Bounds on the charge gap of uracil in the Pariser–Parr–Pople model

The molecule is C₄H₄N₂O₂, with the SMILES O=C1C=CNC(=O)N1. Its eight heavy atoms, numbered in that order, have one π orbital each, and the eight bonds are 1–2–…–7, 2–8 and 6–8. The Hamiltonian is H = −t Σ hᵢⱼ + Σ εᵢnᵢ + U Σ nᵢ↑nᵢ↓ + Σ Vᵢⱼ(nᵢ − zᵢ)(nⱼ − zⱼ), where hᵢⱼ = Σσ (c†ᵢσ cⱼσ + h.c.) hops along a bond. Here t = 2.4 eV and U = 11.13 eV. The site energy εᵢ is −4 eV on oxygens 1 and 7, −10 eV on nitrogens 5 and 8, and 0 elsewhere. The core charge zᵢ is 2 on atoms 5 and 8, and 1 elsewhere. The geometry is idealized as flat, with bonds of 1.4 Å, regular rings and radial bonds from the rings. The last sum has each pair of atoms once. At r Å apart, Vᵢⱼ is the Mataga–Nishimoto form U/(1 + Ur/14.4) rounded to 0.01 eV, which at the shortest distances gives 5.35 eV at 1.40 Å, 3.87 eV at 2.425 Å and 3.52 eV at 2.80 Å.

E(N) is the lowest energy of this finite lattice model with N π electrons and any spin. We bound Δ = E(11) + E(9) − 2E(10), the model's ionization energy less its electron affinity.

Bounds are rounded outwards (lower ones down, upper ones up). Differences and percentages come from the printed numbers.

The Hückel levels are −11.623, −10.569, −5.287, −4.781, −2.578, 1.059, 1.867 and 3.911 eV, so 10 free electrons close a shell below a gap of 3.637 eV. Atom by atom, the frontier orbitals are (0.39, −0.23, −0.70, −0.51, 0.14, 0.07, −0.12, 0.05) at −2.578 eV and (0.29, −0.61, −0.16, 0.69, −0.14, −0.03, 0.02, 0.14) at 1.059 eV. The interaction alone is least for occupations such as 12120210, 12121210 and 12121211, with 9, 10 and 11 electrons.

energy | N = 9 | N = 10 | N = 11 | second difference
free electrons | −67.098 | −69.676 | −68.617 | 3.637
least interaction energy | 3.6 | 10.08 | 20.43 | 3.87
best determinant found (upper bounds) | −40.864 | −39.380 | −31.282 | 6.614
Lanczos vector (upper bounds) | −42.106 | −40.627 | −32.009 | 7.139

The Lanczos vectors have spins 1/2, 0 and 1/2. To prove Δ > 0, lower bounds on E(9) and E(11) must add up to more than 2×(−40.627) = −81.254 eV. For each N we minimize ⟨H⟩ over moments for which ⟨A†B⟩ is a positive semidefinite matrix and ⟨A†(Σnᵢ − N)⟩ = 0, and verify the dual solution in interval arithmetic. For N = 9 and 11 every multiplet has a member with total Sᶻ = ½, so that is fixed too. Rung 0 draws A and B from 1, cᵢσ, nᵢ, nᵢ↑nᵢ↓, cᵢ↑cᵢ↓ and the spins Sᵢ, and each later rung adds a family, all together with adjoints, spin-rotated images and i ↔ j.

rung | added | most moments | seconds | E(9) ≥ | E(10) ≥ | E(11) ≥ | Δ ≥ | Δ ≤
0 | – | 388 | 0.5 | −48.838 | −46.181 | −36.516 | −4.100 | 18.247
1 | nᵢ↓cᵢ↑ on the 8 atoms | 556 | 0.8 | −44.429 | −42.286 | −33.956 | 2.869 | 10.457
2 | c†c and cc on all 28 pairs (the D, Q and G conditions) | 3496 | 115 | −42.443 | −40.772 | −32.096 | 6.715 | 7.429
3 | Sᶻᵢcⱼ↑ + S⁻ᵢcⱼ↓ on the 8 bonds | 3892 | 158 | −42.420 | −40.763 | −32.094 | 6.740 | 7.411

Rung 1 is the first to prove Δ > 0. By the last, 10 electrons are favoured over both 9 and 11 for every chemical potential between −40.627 + 42.420 = 1.793 and −32.094 + 40.627 = 8.533 eV. From rung 2 on, the interaction provably widens the free gap of 3.637 eV. Rung 2 shows that the determinants' 6.614 eV is too low. The last brackets on the three energies are 0.314, 0.136 and 0.085 eV wide, which makes that on Δ 0.671 eV wide, or 9.4% of the trial states' |Δ|.

Rung 1 gives these bounds when it is told less about the sector.

rung 1 with | E(9) ≥ | E(10) ≥ | E(11) ≥ | Δ ≥ | Δ ≤
no condition on Sᶻ | −44.750 | −42.286 | −34.398 | 2.106 | 10.457
only ⟨Σnᵢ⟩ = N | −44.770 | −42.305 | −34.413 | 2.071 | 10.495

These are some of the last rung's uncertified moments, with the trial states' in brackets.

moment | N = 9 | N = 10 | N = 11
⟨n₁⟩ | 1.169 (1.173) | 1.454 (1.454) | 1.768 (1.780)
⟨n₂⟩ | 0.875 (0.862) | 0.849 (0.837) | 1.002 (1.005)
⟨n₃⟩ | 0.916 (0.899) | 1.034 (1.032) | 1.140 (1.137)
⟨n₄⟩ | 0.879 (0.851) | 0.995 (0.994) | 1.211 (1.208)
⟨n₅⟩ | 1.406 (1.387) | 1.645 (1.661) | 1.696 (1.707)
⟨n₆⟩ | 0.908 (0.893) | 0.857 (0.845) | 0.849 (0.830)
⟨n₇⟩ | 1.300 (1.330) | 1.535 (1.535) | 1.666 (1.661)
Σ⟨nᵢ↑nᵢ↓⟩ | 2.021 (2.128) | 2.913 (2.954) | 3.640 (3.670)